Replacing the long-range repulsion in m-divinylbenzene by a short-range lower bound

The molecule is C₁₀H₁₀, with the SMILES C=Cc1cccc(C=C)c1. Its 10 carbons, numbered in that order, have one π orbital each, and the 10 bonds are 1–2–…–9, 3–10 and 7–10. The Hamiltonian is H = −t Σ hᵢⱼ + U Σ nᵢ↑nᵢ↓ + Σ Vᵢⱼ(nᵢ − 1)(nⱼ − 1), where hᵢⱼ = Σσ (c†ᵢσ cⱼσ + h.c.) hops along a bond. Here t = 2.4 eV and U = 11.26 eV. The geometry is idealized as flat, with bonds of 1.4 Å, regular rings, radial bonds from the rings and 120° angles in the chains; 1–2–3–10 and 10–7–8–9 are trans. The last sum has each pair of atoms once. At r Å apart, Vᵢⱼ is Ohno's form U/√(1 + (Ur/14.4)²) rounded to 0.01 eV, which at the shortest distances gives 7.59 eV at 1.40 Å, 5.25 eV at 2.425 Å and 4.68 eV at 2.80 Å.

E₀ is the lowest energy of this finite Pariser–Parr–Pople model with 10 π electrons. How much of the repulsion can a short-range model keep, while staying below it as an operator?

Bounds are rounded outwards (lower ones down, upper ones up), and the uniform repulsion W is rounded down. Errors come from the printed numbers.

Up to one-body terms the repulsion is ½Σᵢⱼ Vᵢⱼnᵢnⱼ, with Vᵢᵢ = U. Its rows for inequivalent atoms are:
atom 1: 11.26, 7.59, 5.25, 4.68, 3.28, 2.77, 2.87, 2.31, 1.95, 3.67
atom 2: 7.59, 11.26, 7.59, 5.25, 3.67, 3.28, 3.67, 2.87, 2.31, 5.25
atom 3: 5.25, 7.59, 11.26, 7.59, 5.25, 4.68, 5.25, 3.67, 2.87, 7.59
atom 4: 4.68, 5.25, 7.59, 11.26, 7.59, 5.25, 4.68, 3.28, 2.77, 5.25
atom 5: 3.28, 3.67, 5.25, 7.59, 11.26, 7.59, 5.25, 3.67, 3.28, 4.68
atom 10: 3.67, 5.25, 7.59, 5.25, 4.68, 5.25, 7.59, 5.25, 3.67, 11.26

Put xᵢ = nᵢ − 1, so that Σxᵢ = 0; all eigenvalues below are on such neutral vectors. If V − W is positive semidefinite on them, dropping ½x·(V − W)x can only lower the energy. This is Onsager's argument, and it leaves the repulsion W and a one-body potential. The simpler model's ground state, tried in the full H, also gives an upper bound. A uniform on-site W can be as large as V's least eigenvalue, 1.737 eV, whose charge pattern is (0.10, −0.19, 0.46, −0.35, 0.32, −0.35, 0.46, −0.19, 0.10, −0.36). With W = 1.73 eV, the dropped term's mean in H's numerical ground state is spread over V's eigenvectors as follows.

eigenvalue v | ⟨x²⟩ along it | ½(v − 1.73)⟨x²⟩
1.737 | 0.8637 | 0.003
2.203 | 0.6190 | 0.146
2.882 | 0.5782 | 0.333
3.391 | 0.5647 | 0.469
4.019 | 0.5338 | 0.611
6.179 | 0.2392 | 0.532
8.504 | 0.2265 | 0.767
11.474 | 0.0991 | 0.483
17.318 | 0.0707 | 0.551

A small semidefinite program then chooses, for each of three ranges, a W that is positive semidefinite on neutral vectors and makes that mean nearly least, and V − W ⪰ 0 is checked exactly after rounding. The table has one entry of each symmetry class where some W isn't 0.

atom or pair | V | W on-site | W up to one bond | W up to two bonds
1 | 11.26 | 4.44 | 6.76 | 6.29
2 | 11.26 | 2.08 | 5.04 | 5.93
3 | 11.26 | 0.15 | 3.70 | 5.37
4 | 11.26 | 1.85 | 4.55 | 5.56
5 | 11.26 | 2.20 | 5.41 | 7.06
10 | 11.26 | 3.69 | 3.41 | 5.67
1–2 | 7.59 | 0 | 2.56 | 2.58
2–3 | 7.59 | 0 | 1.20 | 2.67
3–4 | 7.59 | 0 | 1.15 | 2.02
3–10 | 7.59 | 0 | 0.92 | 2.03
4–5 | 7.59 | 0 | 1.77 | 2.96
1–3 | 5.25 | 0 | 0 | 0.97
2–4 | 5.25 | 0 | 0 | 0.24
2–10 | 5.25 | 0 | 0 | 0.89
3–5 | 5.25 | 0 | 0 | 0.62
3–7 | 5.25 | 0 | 0 | 0.04
4–6 | 5.25 | 0 | 0 | 0.78
4–10 | 5.25 | 0 | 0 | 0.08

Each interacting model's energy is certified by Barta's inequality in Lieb's cone of spin-reflection-positive states, in about 0.1 s. The best determinant found gives −20.737 eV, which is 1.493 eV above the last row's upper bound. Errors are measured from that bound, as shares of this correlation energy.

W | largest eigenvalue of V − W | dropped term's mean in H's state | Σ⟨nᵢ↑nᵢ↓⟩ in the simpler model | E₀ ≥ | E₀ ≤ | lower bound's error
none (Hartree) | 17.32 | 7.178 | 2.50 | −30.834 | −20.623 | 576%
uniform on-site | 15.59 | 3.895 | 2.21 | −26.756 | −21.441 | 303%
on-site | 14.95 | 3.036 | 2.08 | −25.755 | −21.618 | 236%
up to one bond | 9.34 | 1.219 | 1.99 | −23.540 | −22.127 | 88%
up to two bonds | 7.33 | 0.538 | 1.94 | −22.803 | −22.190 | 38%
all of V | 0.00 | 0.000 | 1.90 | −22.231 | −22.230 | –

Cutting V off in the fluctuations x, while keeping the one-body potential, isn't safe. Taking U alone or U and the bonds' Vᵢⱼ as W leaves least eigenvalues of −9.52 and −10.99 eV in V − W, and gives energies of about −12.578 and −29.632 eV, the first of which is above E₀.